Barta bounds for the 6hφ level of FO¹⁶⁺ at R = 0.8

An electron in ℝ³ has H = −½Δ − 9/r_A − 8/r_B in atomic units, with A and B fixed 0.8 apart. With ξ = (r_A+r_B)/0.8 and η = (r_B−r_A)/0.8, 6hφ is ρ³e^(3iφ)f(ξ)g(η), in cylindrical ρ and φ, where f has no node and g has 2 nodes. We enclose its energy E without any integral.

Bounds are rounded outwards (lower ones down, upper ones up). Gaps come from the printed bounds.

For E = −(25/8)p², 2r_Ar_B(H−E) acts on fg as the sum of
X = −(ξ²−1)∂² − 8ξ∂ + p²(ξ²−1) − 13.6ξ and Y = −(1−η²)∂² + 8η∂ + p²(1−η²) − 0.8η.
X's lowest eigenvalue α and Y's third β grow with p and cancel at 6hφ, so α + β ≥ 0 at some p proves E ≥ −(25/8)p². Barta's inequality, applied between the nodes, keeps them within the ranges of Xf/f and Yg/g for trial functions with the right numbers of nodes. These ratios have poles unless Xf and Yg vanish at the nodes.

From below, take p = 1.1352, t = (ξ−1)/(ξ+1) in [0,1), and f = (ξ+1)^(1.9902) e^(−1.1352ξ)h(t). Then Xf/f has the term (2.2704×5.9902 − 13.6)ξ ≥ 0.00015008, and the rest is −12.4794 − 9.9315t − [t(1−t)²h″ + (4 − 2.5604t − 5.9804t²)h′]/h. Put h = exp(∫v dt) with v = 0.939. That makes the rest
−16.2354 − 8.4090t + 7.3790t² − 0.8817t³,
whose turning and end values are −16.2354 at t = 0, −18.8259 at 0.64 and −18.1470 at 1. Adding the ξ term's 0.00015008, α ≥ −18.826.
Put g = (η+0.3245)(η−0.3486)exp(∫v dη) with v = ℓ + (η+0.3245)(η−0.3486)(−0.001 − 0.0006η), where ℓ ≈ 0.0671 + 0.0991η has the least degree that makes Yg vanish at −0.3245 and 0.3486. Then Yg/g = 1.2887 − 0.8η − 1.2887η² − (1−η²)(0.1037 + 0.0114η + 0.0079η² − 0.0003η³ − 0.0001η⁴ + (1×10⁻⁶)η⁵ + (4×10⁻⁷)η⁶) + 8η(0.0672 + 0.0992η − 0.001η² − 0.0006η³) − (−17.6516 − 0.2770η − 0.3990η² + 0.0040η³ + 0.0024η⁴), the last bracket coming from differentiating the factor (η+0.3245)(η−0.3486). That is
18.8365 + 0.0031η − (6×10⁻⁶)η² − 0.0002η³ + 0.0008η⁴ − 0.0003η⁵ − 0.0001η⁶ + (1×10⁻⁶)η⁷ + (4×10⁻⁷)η⁸,
whose turning and end values are 18.8346 at η = −1, 18.8345 at −0.87 and 18.8399 at 1. So β ≥ 18.834, α + β ≥ 0.008, and E ≥ −(25/8)(1.1352)² ≥ −4.0272. Here and below, coefficients are shown rounded, but each step and value uses the exact ones.

From above, take p = 1.09, and f = (ξ+1)^(2.23) e^(−1.09ξ)h(t). Then Xf/f has the term (2.18×6.23 − 13.6)ξ ≤ −0.0186, and the rest is −13.781 − 11.663t − [t(1−t)²h″ + (4 − 1.9t − 6.46t²)h′]/h. Put h = exp(∫v dt) with v = 1.4. That makes the rest
−19.381 − 10.963t + 12.964t² − 1.96t³,
whose turning and end values are −19.381 at t = 0, −21.874 at 0.47 and −19.340 at 1. Adding the ξ term's −0.0186, α ≤ −19.35.
Put g = (η+0.32)(η−0.35)exp(∫v dη) with v ≈ 0.084 + 0.054η, which makes Yg vanish at −0.32 and 0.35. Then Yg/g = 1.188 − 0.8η − 1.188η² − (1−η²)(0.061 + 0.009η + 0.003η²) + 8η(0.084 + 0.054η) − (−17.812 − 0.339η − 0.217η²)
= 18.939 + 0.201η − 0.478η² + 0.009η³ + 0.003η⁴,
whose turning and end values are 18.254 at η = −1, 18.960 at 0.21 and 18.674 at 1. So β ≤ 18.97, α + β ≤ −0.38, and E ≤ −(25/8)(1.09)² ≤ −3.71.

At p = 1.1352, α's floor −18.826 becomes −22.42 without the coefficient 0.939. At p = 1.1352, β's floor 18.834 becomes 15.72 with the node −0.3245 at −0.3745, 10.37 with the node −0.3245 at −0.2745, 10.25 with the node 0.3486 at 0.2986, 15.63 with the node 0.3486 at 0.3986, 18.827 without the coefficient −0.001 and 18.834 without the coefficient −0.0006. Without (ξ+1)^(1.9902), Xf/f would fall like −4.5184ξ and give no bound.

Tuning p, the nodes and the polynomials in the two exponents, of the listed degrees in t and η, gives these bounds on E. It starts from a fit to the finite-difference results below. The slack is how far the floors lie under α and β at the true p.
degrees | lower | upper | gap/(−E) | slack under α, β | time
0, 2 | −4.45 | −2.82 | 41% | 4, 0.002 | 50 ms
0, 3 | −4.45 | −2.82 | 41% | 4, 0.0006 | 60 ms
1, 4 | −4.03 | −3.79 | 6.0% | 0.04, 1×10⁻⁵ | 70 ms
1, 5 | −4.03 | −3.79 | 6.0% | 0.04, 4×10⁻⁶ | 80 ms
2, 6 | −4.0215 | −4.0167 | 0.12% | 0.009, <10⁻⁶ | 90 ms
3, 8 | −4.02044 | −4.01961 | 0.021% | 0.0004, <10⁻⁶ | 0.1 s
4, 10 | −4.020398 | −4.020357 | 0.0010% | 9×10⁻⁵, <10⁻⁶ | 0.1 s

Finite differences, uncertified, give E ≈ −4.02039 and α = −β ≈ −18.84, with g vanishing at η ≈ −0.325 and 0.349.